Thermal correlation of the spin-½ Kitaev–Heisenberg model on the square–octagon lattice at T = 10

The infinite square–octagon lattice has sites A, B, C and D in each cell (x,y). With a bare letter meaning cell 0, the bonds of type 1 are the translates of A–B and C–D; those of type 2 are the translates of A–C and B–D; those of type 3 are the translates of A–D(0,−1) and B–C(−1,0). Each site has Pauli matrices X, Y, Z, and H is the sum of −2 XᵢXⱼ + YᵢYⱼ + ZᵢZⱼ over bonds of type 1, XᵢXⱼ − 2 YᵢYⱼ + ZᵢZⱼ over bonds of type 2 and XᵢXⱼ + YᵢYⱼ − 2 ZᵢZⱼ over bonds of type 3. Bound ⟨X₁X₂⟩, where spin 1 is on A and spin 2 is on B, in any equilibrium state at temperature T = 10 that has all of H's symmetries.

Bounds are rounded outwards (lower ones down, upper ones up), unless marked "about". Gaps come from the printed numbers.

In equilibrium no local operator a can lower the free energy, which gives the energy–entropy balance ⟨a†[H,a]⟩/T ≥ ⟨a†a⟩ ln(⟨a†a⟩/⟨aa†⟩). The right side is convex, and so at least its tangent (1 + t)⟨a†a⟩ − c⟨aa†⟩ whenever c ≥ eᵗ.

Number the nearby sites 3 = C, 4 = D(0,−1), 5 = D, 6 = C(−1,0). Then [H, X₁] = −2iZ₁Y₂ + 2iY₁Z₂ + 4iZ₁Y₃ + 2iY₁Z₃ − 2iZ₁Y₄ − 4iY₁Z₄ and [H, Z₁] = 4iY₁X₂ + 2iX₁Y₂ − 2iY₁X₃ − 4iX₁Y₃ − 2iY₁X₄ + 2iX₁Y₄, and so on. Symmetry, with complex conjugation, reduces the averages needed below to m₁ = ⟨X₁X₂⟩, m₂ = ⟨Y₁Y₂⟩, m₃ = ⟨Z₁Z₂⟩, m₄ = ⟨X₁X₄⟩, m₅ = ⟨Z₁Z₄⟩, m₆ = ⟨X₂X₃⟩, m₇ = ⟨X₂X₄⟩, m₈ = ⟨Y₂Y₄⟩, m₉ = ⟨Z₂Z₃⟩ and m₁₀ = ⟨Z₂Z₄⟩. Each inequality is scaled to whole numbers.

For a lower bound:
a = −Y₁Y₂ + Z₁Z₂ has ⟨a†a⟩ = 2 + 2m₁, ⟨aa†⟩ = 2 + 2m₁ and ⟨a†[H,a]⟩ = 8m₁ − 8m₂ − 4m₃ − 12m₄ + 8m₅ − 8m₆ − 8m₇, and with t = 0, c = 1 gives 2m₁ − 2m₂ − m₃ − 3m₄ + 2m₅ − 2m₆ − 2m₇ ≥ 0.
a = −iY₂ + X₁Z₂ − iY₁ + Z₁X₂ has ⟨a†a⟩ = 4 − 4m₁ + 4m₂ + 4m₃, ⟨aa†⟩ = 4 + 4m₁ + 4m₂ − 4m₃ and ⟨a†[H,a]⟩ = −24 + 40m₁ − 32m₂ − 32m₃ − 16m₄ + 16m₅ + 24m₆ + 8m₇ − 8m₈ − 8m₉ + 16m₁₀, and with t = 0, c = 1 gives −3 + 15m₁ − 4m₂ − 14m₃ − 2m₄ + 2m₅ + 3m₆ + m₇ − m₈ − m₉ + 2m₁₀ ≥ 0.
a = Z₂ − iX₁Y₂ − Z₁ has ⟨a†a⟩ = 3 − 2m₁ − 2m₂ − 2m₃, ⟨aa†⟩ = 3 + 2m₁ + 2m₂ − 2m₃ and ⟨a†[H,a]⟩ = −4 + 20m₁ − 4m₂ − 12m₄ + 8m₅ − 4m₆ + 4m₇ + 4m₈, and with t = 1/4, c = 9/7 gives −41 + 990m₁ + 654m₂ − 10m₃ − 168m₄ + 112m₅ − 56m₆ + 56m₇ + 56m₈ ≥ 0.
a = −iY₂ + X₁Z₂ + iY₁ − Z₁X₂ has ⟨a†a⟩ = 4 − 4m₁ − 4m₂ − 4m₃, ⟨aa†⟩ = 4 + 4m₁ − 4m₂ + 4m₃ and ⟨a†[H,a]⟩ = −8 + 24m₁ − 16m₄ + 16m₅ − 8m₆ + 8m₇ + 8m₈ + 8m₉ − 16m₁₀, and with t = 1/4, c = 9/7 gives −23 + 439m₁ − 5m₂ + 355m₃ − 56m₄ + 56m₅ − 28m₆ + 28m₇ + 28m₈ + 28m₉ − 56m₁₀ ≥ 0.
The positive operator (1 + X₁X₄)(1 + Y₁Y₄) gives 1 + 2m₄ − m₅ ≥ 0.
Added with weights 80, 118, 1, 5, 459, these make −51 + 5115m₁ − 3m₂ + 33m₃ − 6m₄ + 329m₅ − 2m₆ + 154m₇ + 78m₈ + 22m₉ − 44m₁₀ ≥ 0. As no m exceeds 1 in size, m₁ ≥ −4/33, about −0.121.

For an upper bound:
a = −iY₂ − X₁Z₂ − iY₁ − Z₁X₂ has ⟨a†a⟩ = 4 + 4m₁ + 4m₂ − 4m₃, ⟨aa†⟩ = 4 − 4m₁ + 4m₂ + 4m₃ and ⟨a†[H,a]⟩ = 24 + 40m₁ + 16m₂ − 32m₃ − 16m₄ + 16m₅ + 8m₆ − 8m₇ − 8m₈ + 8m₉ − 16m₁₀, and with t = 1, c = 11/4 gives 27 − 75m₁ + 23m₂ + 79m₃ − 8m₄ + 8m₅ + 4m₆ − 4m₇ − 4m₈ + 4m₉ − 8m₁₀ ≥ 0.
a = −iY₂ − X₁Z₂ + iY₁ + Z₁X₂ has ⟨a†a⟩ = 4 + 4m₁ − 4m₂ + 4m₃, ⟨aa†⟩ = 4 − 4m₁ − 4m₂ − 4m₃ and ⟨a†[H,a]⟩ = 8 + 24m₁ − 16m₂ − 16m₄ + 16m₅ − 24m₆ − 8m₇ + 8m₈ − 8m₉ + 16m₁₀, and with t = 1, c = 11/4 gives 19 − 83m₁ − 23m₂ − 95m₃ − 8m₄ + 8m₅ − 12m₆ − 4m₇ + 4m₈ − 4m₉ + 8m₁₀ ≥ 0.
The positive operator (1 + X₂X₄)(1 − X₁X₄) gives 1 − m₁ − m₄ + m₇ ≥ 0.
The positive operator (1 + X₁X₄)(1 + Y₁Y₄) gives 1 + 2m₄ − m₅ ≥ 0.
The positive operator (1 + X₂X₃)(1 − X₁X₃) gives 1 − m₁ − m₂ + m₆ ≥ 0.
Added with weights 6, 5, 41, 61, 22, these make 381 − 928m₁ + m₂ − m₃ − 7m₄ + 27m₅ − 14m₆ − 3m₇ − 4m₈ + 4m₉ − 8m₁₀ ≥ 0. As no m exceeds 1 in size, m₁ ≤ 225/464, about 0.485.

Imposing this for every a on k connected sites, at 12 equally spaced t up to ±1.1, with stationarity and positive density matrices on k + 1 sites, is a semidefinite program. Gaps are relative to a 14-site cluster's uncertified 0.18.
k | shapes of k sites | unknown averages | m₁ ≥ | m₁ ≤ | gap | time
1 | 1 | 5 | −1.000 | 1.000 | 1111% | 0.1 s
2 | 2 | 10 | 0.045 | 0.358 | 174% | 0.2 s
3 | 2 | 102 | 0.100 | 0.273 | 96% | 2 s

At k = 3, the range is [−0.708, 0.708] without the balance inequalities, [0.092, 0.582] with only the negative t, [0.088, 0.274] with only the positive t, and [0.094, 0.277] with four t up to ±0.9. Leaving out stationarity gives [0.098, 0.273]. At other temperatures, with the t spaced to suit, it is [0.043, 0.056] at T = 40, [0.073, 0.122] at T = 20, [0.091, 0.508] at T = 5 and [0.051, 0.668] at T = 5/2.